Two bosons in a one-dimensional trap with a point barrier

Two identical bosons A of mass 1 move on a continuous line, each in a harmonic trap with ħ = ω = 1, at whose centre sits a fixed point barrier B. Pairs repel by gδ(x − x′), with g(AA) = 10 and g(AB) = 0.5. E is the second level of even parity.

Bounds are rounded outwards (lower ones down, upper ones up). Gaps come from the printed numbers.

In mass-scaled coordinates this is a plane oscillator, where a pair of reduced mass μ makes a δ line of strength γ = g√μ: 10√(1/2) = 7.0711 for AA and 0.5√1 = 0.50000 for AB. Each ordering fills a wedge of angle φ, with cos²φ = (1/2) × 1/1² = 1/2 (45.00°) for AAB and φ = 90° for ABA. Free levels are 1, 3, 3, 5, 5, 5, 7, 7, …, and hard cores on all three pairs give 1 + 180°/45.00° in AAB, so 3 ≤ E ≤ 5.

In the free states with (2, 0) and (0, 2) quanta along and across AA, √π V = 7.0711 × [[1, 0], [0, 1/2]] + 2 × 0.50000 × [[3/8, 3/8], [3/8, 3/8]] ≈ [[7.446, 0.375], [0.375, 3.911]], with eigenvalues 3.872 and 7.485, so first order estimates 3 + 3.872/√π = 5.185, beyond even the hard-core value.

Weinstein weakens each line by letting it act on only n Hermite modes. With G their free resolvent, each negative eigenvalue of 1/γ + G(ε) is a level lifted above ε. Take ε = 3.05 and the mode exp(−x²/2), which leaves 2.55 for the motion across. On one line G = Γ(−1.025)/2Γ(−0.525) = −5.5767. Between lines √π G = Σⱼ C(2j, j) 4⁻ʲ cos²ʲφ/(2j + 1 − ε):
AA and AB: −1/2.05 − (1/4)/0.05 + (3/32)/1.95 + (5/128)/3.95 + (35/2048)/5.95 + …, so the whole series gives G = −3.0610
AB and the other AB: −1/2.05, so G = −0.2752.
On AA and the normalized sum of the AB modes (whose coupling to AA gains √2), 1/γ + G = [[0.1414 − 5.5767, −4.3289], [−4.3289, 2.0000 − 5.5767 − 0.2752]], with eigenvalues −9.04 and −0.243. Of three free levels under 3.05, one can stay, so E ≥ 3.05. At 3.1, [[−2.604, −2.324], [−2.324, −1.014]] lifts one of three, too few.

Rayleigh–Ritz with polynomials in each wedge's polar coordinates gives upper bounds. Gaps are relative to the shift from 3, about 0.912.
n | trial functions | lower | upper | gap | time
1 | hard cores | 3.05 | 5.00 | 214% | 40 ms
2 | 15 | 3.903 | 3.991 | 9.6% | 40 ms
4 | 45 | 3.9103 | 3.9116 | 0.14% | 50 ms
8 | 91 | 3.91121 | 3.91155 | 0.037% | 80 ms
16 | 191 | 3.91144 | 3.91155 | 0.012% | 0.16 s
32 | 305 | 3.911512 | 3.911547 | 0.0038% | 0.36 s
So 3.911512 ≤ E ≤ 3.911547. Eight modes give 3.000 without AA (whose trial ⟨V⟩ is 0.203) and 3.777 without AB (whose trial ⟨V⟩ is 0.110).

The same methods enclose the other low levels of this symmetry.
level | free | bounds (lower at n = 8) | all cores hard
lowest | 1 | [2.12679, 2.12741] | 1 + 180°/90.00° ≈ 3.000 in ABA
third | 3 | [4.0887, 4.0900] | 3 + 180°/90.00° ≈ 5.000 in ABA
fourth | 5 | [5.84685, 5.84759] | 3 + 180°/45.00° ≈ 7.000 in AAB
fifth | 5 | [5.969983, 5.969985] | 5 + 180°/90.00° ≈ 7.000 in ABA
sixth | 5 | [6.0531, 6.0552] | 1 + 540°/90.00° ≈ 7.000 in ABA

Scaling all couplings:
g(AA), g(AB) | lower at n = 16 | upper
1, 0.05 | 3.2059499 | 3.2059529
5, 0.25 | 3.684135 | 3.684200
20, 1 | 4.13035 | 4.13052
100, 5 | 4.67436 | 4.67462